Lehmann's bounds on three ¹Σ⁺ levels of CH₂⁶⁺ (line with spacings R and 3R/2, R = 1 bohr)

Two electrons move in the continuum around fixed nuclei: C, H(1) and H(2) lie on a line in that order, with spacings R and 3R/2, where R = 1. In atomic units Ĥ = h₁ + h₂ + 1/r₁₂, with h = −∇²/2 − 6/r_C − 1/r_H(1) − 1/r_H(2). Energies omit the nuclear repulsion, 6/1 + 1/1.5 + 6/2.5 ≈ 9.067. The point group is C∞v, of whose rotations about the z axis only multiples of 45° are used to sort the states. In the sector ¹Σ⁺ (totally symmetric), the levels are E₀ ≤ E₁ ≤ …, with each multiplet counted once. Enclose the lowest few together.

Energy bounds are rounded outwards (lower ones and ρ down, upper ones up), and certified gaps are rounded up. Heights above E₀ and their percentages come from the printed bounds.

The states of h below −1.55 are counted by the eigenvalues above 1 of its Birman–Schwinger kernel. Expanding that in 1950 Sturmians, with a bound on the rest, shows that eigenvalue number 31 is at most 0.981, so there are only 30: 10×σ + 6×π + 3×δ + φ. Gaussian orbitals |i⟩ approximate those, and 6×σ + 3×π + δ more allow for correlation. Bounds on their residuals prove h ≥ Σ eᵢ|i⟩⟨i| − 1.55(1 − P), where P projects on all 44. These are the main ones used below, with their radius about the centre of charge, their mean inverse distance from each kind of centre (which shows where they sit) and their e:

orbital | √⟨r²⟩ | ⟨1/r_C⟩ | ⟨1/r_H(1)⟩ | ⟨1/r_H(2)⟩ | e
1σ | 0.521 | 6.00 | 1.00 | 0.40 | −19.413
2σ | 0.768 | 1.47 | 1.76 | 0.54 | −6.577
3σ | 1.24 | 1.54 | 0.66 | 0.34 | −5.486
4σ | 1.6 | 0.80 | 1.04 | 0.99 | −3.816
5σ | 1.8 | 0.72 | 0.86 | 0.47 | −3.132
6σ | 2.4 | 0.72 | 0.42 | 0.26 | −2.660
7σ | 2.3 | 0.63 | 0.71 | 1.05 | −2.502

Without repulsion a configuration has its bare energy, the sum of its e. A state with an electron outside P is only known to lie above −19.413 − 1.55 = −20.963, a ceiling on every bound from these orbitals. Bazley's projection restores part of the repulsion: by Cauchy–Schwarz, 1/r₁₂ is at least the operator that is (Q r₁₂ Q)⁻¹ on a set Q of configurations and 0 elsewhere, so that replacement lowers every level.

Alone in Q, a configuration is lifted by 1/⟨r₁₂⟩, which is less than its true ⟨1/r₁₂⟩, while the others stay at their bare energies. The lowest few are:

sector | configuration | bare | ⟨r₁₂⟩ | bare + 1/⟨r₁₂⟩ | ⟨1/r₁₂⟩
¹Σ⁺ | (1σ)² | −19.413 − 19.413 = −38.826 | 0.3646 | −36.08 | 3.75
¹Σ⁺ | 1σ 2σ | −19.413 − 6.577 = −25.990 | 0.9162 | −24.90 | 1.47
¹Σ⁺ | 1σ 3σ | −19.413 − 5.486 = −24.899 | 0.9376 | −23.83 | 1.49
¹Σ⁺ | 1σ 4σ | −19.413 − 3.816 = −23.229 | 1.768 | −22.66 | 0.796
¹Σ⁺ | 1σ 5σ | −19.413 − 3.132 = −22.545 | 1.749 | −21.97 | 0.714
¹Σ⁺ | 1σ 6σ | −19.413 − 2.660 = −22.073 | 2.026 | −21.58 | 0.702
¹Σ⁺ | 1σ 7σ | −19.413 − 2.502 = −21.915 | 2.378 | −21.49 | 0.628

That projection supplies a ρ ≤ Eₙ. Take the lowest n Ritz functions ψ of K correlated Gaussians, with upper bounds λ and residuals r = (Ĥ − λ)ψ. If their matrix of (Ĥ − x)(Ĥ − ρ) has k negative eigenvalues, then at least k levels lie between x and ρ, so Eₙ₋ₖ > x. That is Lehmann's bound. Even with half its kinetic energy, h is certified to stay above −40. So with T the electrons' kinetic energy and any s > 0, Ĥ + c ≥ (T + s)/2 for c = 80 + s/2. Dividing the product by Ĥ + c gives a weighted bound, in which (ρ + c)μ takes the place of ‖r‖² when x is near λ, for a certified μ ≥ 2⟨r|(T + s)⁻¹|r⟩. For comparison, "one by one" estimates the gap from applying that to single functions from the top down, each taking as its ρ the better of the result for the level above and Bazley's bound on it.

¹Σ⁺ has 16·17/2 (σ⊗σ) + 9·10/2 (π⊗π) + 4·5/2 (δ⊗δ) + 1·2/2 (φ⊗φ) = 192 configurations. With Q made from the lowest orbitals:

orbitals | size of Q | E₀ ≥ | E₁ ≥ | E₂ ≥ | E₃ ≥
1 | 1 | −36.084 | −25.990 | −24.899 | −23.229
2 | 3 | −36.050 | −24.899 | −24.879 | −23.229
4 | 4 | −36.043 | −24.899 | −24.875 | −23.229
5 | 7 | −35.994 | −24.873 | −23.788 | −23.229
8 | 13 | −35.985 | −24.837 | −23.785 | −22.623
13 | 22 | −35.979 | −24.829 | −23.780 | −22.621
18 | 47 | −35.959 | −24.804 | −23.737 | −22.581
30 | 83 | −35.952 | −24.802 | −23.722 | −22.581
37 | 134 | −35.856 | −24.742 | −23.646 | −22.548
44 | 192 | −35.468 | −24.669 | −23.564 | −22.519

Take n = 3, ρ = −22.519, s = 20 and c = 90. In brackets is each Ritz value's gap to its weighted lower bound, with both rounded outwards:

K | λ₀ | λ₁ | λ₂ | seconds
12 | −35.148 (8.018) | −24.358 (11.678) | −23.317 (12.518) | 0.5
24 | −35.199 (0.191) | −24.570 (2.922) | −23.486 (2.289) | 1.0
48 | −35.211 (0.026) | −24.618 (0.350) | −23.512 (0.492) | 2.8
96 | −35.2128 (0.0021) | −24.623 (0.038) | −23.515 (0.044) | 7.3
192 | −35.21299 (0.00024) | −24.6238 (0.0040) | −23.5153 (0.0055) | 24
384 | −35.213004 (0.000030) | −24.62393 (0.00047) | −23.51539 (0.00073) | 99

At K = 384, the certified gaps compare with the estimates from the matrix's diagonal alone:

level | ‖r‖²/(ρ − λ) | unweighted gap | μ(ρ + c)/(ρ − λ) | weighted gap | one by one
E₀ | 6.94/12.694004 ≈ 0.55 | 0.56 | 5.36×10⁻⁶·67.481/12.694004 ≈ 2.8×10⁻⁵ | 0.000030 | 3.3×10⁻⁵
E₁ | 7.44/2.10493 ≈ 3.5 | 6.1 | 1.43×10⁻⁵·67.481/2.10493 ≈ 0.00046 | 0.00047 | 0.00086
E₂ | 7.12/0.99639 ≈ 7.1 | 4.7 | 1.06×10⁻⁵·67.481/0.99639 ≈ 0.00072 | 0.00073 | 0.00072

level | leading configurations (uncertified) | best enclosure | height above E₀
E₀ | (1σ)² 99% | [−35.213034, −35.213004] | —
E₁ | 1σ 2σ 96% | [−24.62440, −24.62393] | [10.588604, 10.589104] (±0.0024%)
E₂ | 1σ 3σ 95% | [−23.51612, −23.51539] | [11.696884, 11.697644] (±0.0032%)